Glauber dynamics of the Ising ferromagnet on the body-centred cubic lattice

Every site of the body-centred cubic lattice (each site has 8 neighbours) has a spin + or −. A configuration's weight has a factor 4/3 per bond with equal spins. At rate 1 each site is redrawn given the rest. Bound the generator's least nonzero decay rate Δ, for all large periodic systems whose sides are multiples of 6 cells.

All bounds and ranges are rounded outwards (lower limits down, upper ones up).

Dobrushin's bound. A one-site difference between two coupled copies heals at rate 1. It spreads to a neighbour no faster than its influence, the total variation by which it changes that neighbour's law. So Δ ≥ 1 − Σ influence. Throughout, outside neighbours are treated as independent, even if shared or adjacent, which only adds cases. A site's law, as one neighbour (the partner) changes, with one row for each value of its odds:
other neighbours | odds +:− without the partner | P(+) if the partner is +, − | influence (decimals rounded up)
+++++++ | 16384:2187 | 65536/72097, 4096/4825 | 0.0601
++++++− | 1024:243 | 4096/4825, 256/337 | 0.0893
+++++−− | 64:27 | 256/337, 16/25 | 1008/8425
++++−−− | 4:3 | 16/25, 1/2 | 7/50
+++−−−− | 3:4 | 1/2, 9/25 | 7/50
++−−−−− | 27:64 | 9/25, 81/337 | 1008/8425
+−−−−−− | 243:1024 | 81/337, 729/4825 | 0.0893
−−−−−−− | 2187:16384 | 729/4825, 6561/72097 | 0.0601
Here 1 − (8·0.14) is −3/25, so it fails.

Pairs. Minus the generator is a sum H of projectors hₓ = 1 − (conditional average over site x), which commute unless adjacent, so H² ≥ H + Σ{h,h′} over bonds. Also {h,h′} ≥ −c(h + h′), with c the two sites' maximal correlation given the rest. The largest distinct values:
their odds without each other | joint weights | c²
4:3, 4:3 | [[16,9], [9,9]] | 63²/(25·18·25·18) = 49/2500
So the largest c equals the largest influence, and this gains nothing on Dobrushin.

Clusters. A semidefinite program shares the products in H² among the bonds and the connected sets of k sites, so that each set's Σb{h,h′} + Σah is ≥ 0 for every boundary. Then Δ ≥ 1 − Σa, summed over the sets that contain a site.
k | shapes | boundary cases | Δ ≥ (each a constant) | Δ ≥ (each a depends on the neighbours) | unknowns in the latter | seconds
2 | 1 | 36 | fails (≈ −0.12) | fails (≈ −0.068) | 16 | 0.03
3 | 1 | 288 | fails (≈ −0.12) | fails (≈ −0.049) | 55 | 0.3
4 | 3 | 2758 | fails (≈ −0.10) | fails (≈ −0.040) | 129 | 26

Upper bound. Δ ≤ ⟨H²⟩/⟨H⟩ for any test function. Take Σεₓuₓ, with u = 1, −1 on +, − and ε of one sign. With dₓ = hₓuₓ, the ratio is 1 + 2Σ_bonds Re(ε*ε′)⟨dd′⟩/Σ_sites |ε|²⟨d²⟩. Each average lies between its extremes over all boundary conditions of a surrounding patch:
patch | ⟨d²⟩ | ⟨dd′⟩ | Δ ≤
16 sites (0.08 s) | 0.527 to 0.894 | −0.12 to −0.043 | 0.616
20 sites (1 s) | 0.541 to 0.886 | −0.116 to −0.046 | 0.585
Per cell, the last is 1 + (−8·0.046)/(0.886). So Δ ≤ 0.585, and none of these lower bounds is positive.